Inner projections for two electrons on a 4-sphere

Two electrons on the surface of a 4-sphere in ℝ⁵ have H = −½(∇₁² + ∇₂²) + V, with V = 5/r along the chord r, for unit radius. For a radius of 5 bohr the energy is E/25 hartree. E is the lowest level of symmetry ¹Fᵉ, whose states are functions of r times (ζ₁z₂ − ζ₂z₁)(ζ₁² − ζ₂²), with ζ = x + iy.

Bounds are rounded outwards (lower ones down, upper ones up). Gaps come from the printed numbers.

Write the state as f(r) times the free state with orbital momenta 1 and 3. On f, H = 11 + K + V, and means ⟨…⟩ have the weight r⁷(4 − r²)³ on [0, 2]. Here Krᵏ = ¼k(k + 14) rᵏ − k(k + 6) rᵏ⁻², so Kr = −7/r + (15/4)r and Kr² = −16 + 8r². Its levels are 0, 8, 18, … ⟨Krᵏ⟩ = 0 and ⟨r⟩ = 1792/1287 give ⟨r⁻¹⟩ = 320/429, ⟨r²⟩ = 2, ⟨r³⟩ = 7168/2431, ⟨r⁴⟩ = 40/9 and ⟨r⁵⟩ = 28672/4199.

Schwarz's inequality gives V ≥ |g⟩⟨g|/⟨g²/V⟩ for any g. Choosing g = (K − ε)f makes this weaker repulsion solvable: it lifts as many of K's levels above ε as the quadratic form G = ⟨fg⟩ + ⟨g²/V⟩ has negative directions. Try f = 1 + (5/7)r, with Kf = −5/r + (75/28)r and 1/V = r/5:
⟨f²⟩ = ⟨1 + (10/7)r + (25/49)r²⟩ = 1 + 2560/1287 + 50/49 = 252853/63063
⟨f Kf⟩ = ⟨−5/r − 25/7 + (75/28)r + (375/196)r²⟩ = −1600/429 − 25/7 + 1600/429 + 375/98 = 25/98
⟨rf²⟩ = ⟨r + (10/7)r² + (25/49)r³⟩ = 1792/1287 + 20/7 + 25600/17017 = 881228/153153
⟨rf Kf⟩ = ⟨−5 − (25/7)r + (75/28)r² + (375/196)r³⟩ = −5 − 6400/1287 + 75/14 + 96000/17017 = 44885/43758
⟨r(Kf)²⟩ = ⟨25/r − (375/14)r + (5625/784)r³⟩ = 8000/429 − 16000/429 + 360000/17017 = 128000/51051.
So G ≈ 0.75656 − 4.4198ε + 1.1508ε², negative from 0.180 to 3.661. Hence E − 11 ≥ 3.661. This f has the exact cusp, so (K + V)f = 25/7 + (75/28)r, with mean 3.66117 and variance 6.20×10⁻⁵. Temple's bound with the free level 8 is 3.661.

At ε = 3.661, one level must be lifted:
f = 1 + 0.71r − 0.003r²
g = −4.97/r − 3.613 + 0.06319r − 0.013017r²
⟨fg⟩ ≈ ⟨−4.97/r − 7.1417 − 2.48713r + 0.0426869r² − 0.00943164r³ + 0.000039051r⁴⟩ ≈ −14.25423
⟨g²/V⟩ ≈ ⟨4.94018/r + 7.18264 + 2.48513r − 0.0654444r² + 0.0196108r³ − 0.000329018r⁴ + 0.0000338885r⁵⟩ ≈ 14.25359.
G ≈ −0.00064 < 0, so E − 11 ≥ 3.661. Bazley's projection on 1, 2, 4, 8 and 16 of K's eigenfunctions gives 3.590, 3.6541, 3.66071, 3.661145 and 3.66116121.

Building f from the first n of 1, r, r², …, with Rayleigh–Ritz in the same, encloses E − 11. Gaps are relative to V's shift of this level, about 3.66.
n | lower | upper | gap | time
2 | 3.6611606 | 3.6611619 | 3.6×10⁻⁵% | 7 ms
3 | 3.6611615318 | 3.6611615393 | 2.0×10⁻⁷% | 7 ms
So 14.6611615318 ≤ E ≤ 14.6611615393.